Boundary terms in a cluster bound for the t–J model on the trimerized chain at n = 5/6

Spin-½ electrons move on an infinite one-dimensional lattice with sites A, B and C in each cell, and the operators c are projected so that no site is doubly occupied. Each cell's bonds, with the far end's cell offset in brackets, are of two types:
  α (in trimers): A–B, B–C, with t = 1, J = 1
  β (between trimers): C–A(1), with t = 0.7, J = 0.49
Each site has two bonds.

  H = Σ_bonds [−t T_ij + J(S_i·S_j − (1/4) n_i n_j)],

with T_ij = Σ_σ (c†_iσ c_jσ + h.c.), n_i = n_i↑ + n_i↓ and S_i the spin at i. There are n = 5/6 electrons per site, or 5/2 per cell, and e is the ground-state energy per site.

Take the cluster B0 C0 A1 B1 C1 A2 B2, with sites numbered 1 to 7 in that order. Sites are named by position, so B1 is site B of cell 1. Which equalities between the means of equivalent operators raise its lower bound on e most, starting from equal weights?

Bounds are rounded outwards (lower ones down, upper ones up). Gaps and percentages come from the printed numbers.

Averaging a ground state over the lattice's symmetries keeps its energy and gives equivalent terms equal means. The equivalent sites are A ~ C. So if a cluster operator h has the same total coefficient, for each type of term, as one cell of H − μ Σ n_i, then 3e − 2.5μ = ⟨h⟩, which is at least the lowest level λ of h over all sectors of particle number and Sᶻ. Each bound has its own best μ, and a cluster's means refer to a mixture of the lowest states of h with the right density. The cluster has the bonds α 12 34 45 67, β 23 56. Equal weights give
  h = −0.5(T_12 + T_34 + T_45 + T_67) − 0.35(T_23 + T_56) + 0.5(S_1·S_2 + S_3·S_4 + S_4·S_5 + S_6·S_7) − 0.125(n_1 n_2 + n_3 n_4 + n_4 n_5 + n_6 n_7) + 0.245(S_2·S_3 + S_5·S_6) − (49/800)(n_2 n_3 + n_5 n_6) − μ[0.5(n_2 + n_3 + n_5 + n_6) + (1/3)(n_1 + n_4 + n_7)],
and e ≥ −0.7474 at μ ≈ 0.14. The largest sector has 210 states. Some of the means that should agree are (uncertified)
  T_12 0.177, T_34 0.481;
  S_1·S_2 −0.597, S_3·S_4 −0.301;
  n_1 n_2 0.816, n_3 n_4 0.510;
  n_2 0.886, n_3 0.739;
  n_1 0.929, n_4 0.768.

Upper bounds come from trial states. Uncorrelated sites, filled at random, have energy −83/576. A Fermi sea with one fixed spin direction on each site in a quadrupled cell (hardly any net spin, densities that differ by up to 0.54 on equivalent sites) gives e ≤ −0.4656. Matrix-product states of bond dimension 16, 40 and 100 give e ≤ −0.6868, −0.6878 and −0.6879. A gap is the distance from a lower bound to −0.6879, relative to the energy −83/576 + 0.6879 ≈ 0.5438 gained over the uncorrelated sites.

If operators F and G are equivalent in the lattice, a multiple of F − G may be added to h, and the best one forces ⟨F⟩ = ⟨G⟩. Below, operators are averaged over the permutations generated by (1 7)(2 6)(3 5). We write S_ij = ½ c†_i σ c_j + h.c. (σ being the Pauli matrices). For the five types of operator whose means disagree most, among simple ones on up to three orbitals, imposing just the most violated relation gives
  n_1 T_34 − n_4 T_12, with mean 0.307: e ≥ −0.7391;
  n_1 n_2 − n_3 n_4, with mean 0.306: e ≥ −0.7388;
  T_34 − T_12, with mean 0.304: e ≥ −0.7393;
  n_2 T_34 − n_3 T_12, with mean 0.301: e ≥ −0.7393;
  S_3·S_4 − S_1·S_2, with mean 0.296: e ≥ −0.7237.
Each step below makes such trials and keeps the best, reoptimizing all coefficients. An arrow is a translation, and ~ another symmetry.
step | F | G | their sites | ⟨F⟩, ⟨G⟩ before | both after | lower bound | its rise as a share of the starting gap
1 | S_3·S_4 | S_1·S_2 | A1 B1 ~ B0 C0 | −0.301, −0.597 | −0.414 | −0.7237 | 40%
2 | n_3 T_12 | n_2 T_34 | A1 B0 C0 ~ C0 A1 B1 | 0.410, 0.196 | 0.308 | −0.7076 | 27%
3 | S_4·S_23 | S_1·S_23 | B1 C0 A1 ~ B0 C0 A1 | −0.120, −0.160 | −0.143 | −0.7060 | 2.7%
4 | n_4 S_1·S_2 | n_1 S_3·S_4 | B1 B0 C0 ~ B0 A1 B1 | −0.287, −0.294 | −0.290 | −0.7059 | 0.2%
5 | S_2·S_34 | S_3·S_12 | C0 A1 B1 ~ A1 B0 C0 | −0.107, −0.113 | −0.110 | −0.7058 | 0.2%
6 | T_24 | T_13 | C0 B1 ~ B0 A1 | 0.141, 0.135 | 0.138 | −0.7058 | 0%
7 | n_2 n_4 | n_1 n_3 | C0 B1 ~ B0 A1 | 0.683, 0.679 | 0.681 | −0.7058 | 0%

Steps 2, 3, 4, 5, 6 and 7 bring in operators that h did not contain. Rounded to three decimals, the final certificate, at μ = 0.45, adds to h
  0.837(S_3·S_4 − S_1·S_2) + 0.258(n_3 T_12 − n_2 T_34) + 0.212(S_4·S_23 − S_1·S_23) + 0.102(n_4 S_1·S_2 − n_1 S_3·S_4) + 0.14(S_2·S_34 − S_3·S_12) + 0.06(T_24 − T_13) + 0.027(n_2 n_4 − n_1 n_3).
With 0, 1, 2, … electrons the lowest levels are about 0.00, −1.02, −2.00, −2.77, −3.14, −3.242, −3.242, −3.14. The proved minimum gives e ≥ [−3.2422 + 0.45 × 2.5]/3 ≥ −0.7058.

Optimizing the weights of H's terms imposes 5 relations and gives −0.7074. Whole families add to that:
family | more relations | lower bound | share of that gap closed
+ S_k·S_ij | 6 | −0.7057 | 8.7%
+ n_k S_i·S_j | 6 | −0.7057 | 8.7%
+ S_i·S_j | 1 | −0.7059 | 7.7%
+ n_k T_ij | 6 | −0.7064 | 5.1%
+ T_ij | 1 | −0.7065 | 4.6%
+ the families on up to two orbitals together | 3 | −0.7058 | 8.2%
+ the families on up to three orbitals together | 23 | −0.7056 | 9.2%
The single families' largest mismatches at the optimized weights are S_4·S_23 −0.120 against S_1·S_23 −0.159; n_1 S_2·S_4 0.027 against n_4 S_1·S_3 −0.003; S_2·S_4 0.052 against S_1·S_3 0.018; n_4 T_13 0.149 against n_1 T_24 0.096; T_13 0.150 against T_24 0.098.
The families n_i n_j and n_k n_i n_j, with three relations in all, gain next to nothing alone and have no row. The last row took 0.3 s from a warm start, and the seven chosen relations reach 99.5% of its gain over their starting point.

The gap 0.0177 of the best bound splits among the terms of H by the difference of their uncertified means:
term | coefficient per site | mean in the bound | in the best trial state | part of the gap
T_ij on α bonds | −2/3 | 0.3164 | 0.3097 | 0.0045
S_i·S_j on α bonds | 2/3 | −0.3587 | −0.3575 | 0.0008
n_i n_j on α bonds | −1/6 | 0.6770 | 0.6787 | −0.0003
T_ij on β bonds | −7/30 | 0.3286 | 0.3105 | 0.0042
S_i·S_j on β bonds | 49/300 | −0.2413 | −0.1893 | 0.0085
n_i n_j on β bonds | −49/1200 | 0.6508 | 0.6537 | −0.0001
These approximate parts add up to 0.0176.

Result: −0.7056 ≤ e ≤ −0.6879, a gap of 3.3%. The lower bound comes from adding the families on up to three orbitals together, by a separate certificate that is not shown. The best mean-field energy found, −0.4656, is too high by 0.2223 to 0.2400.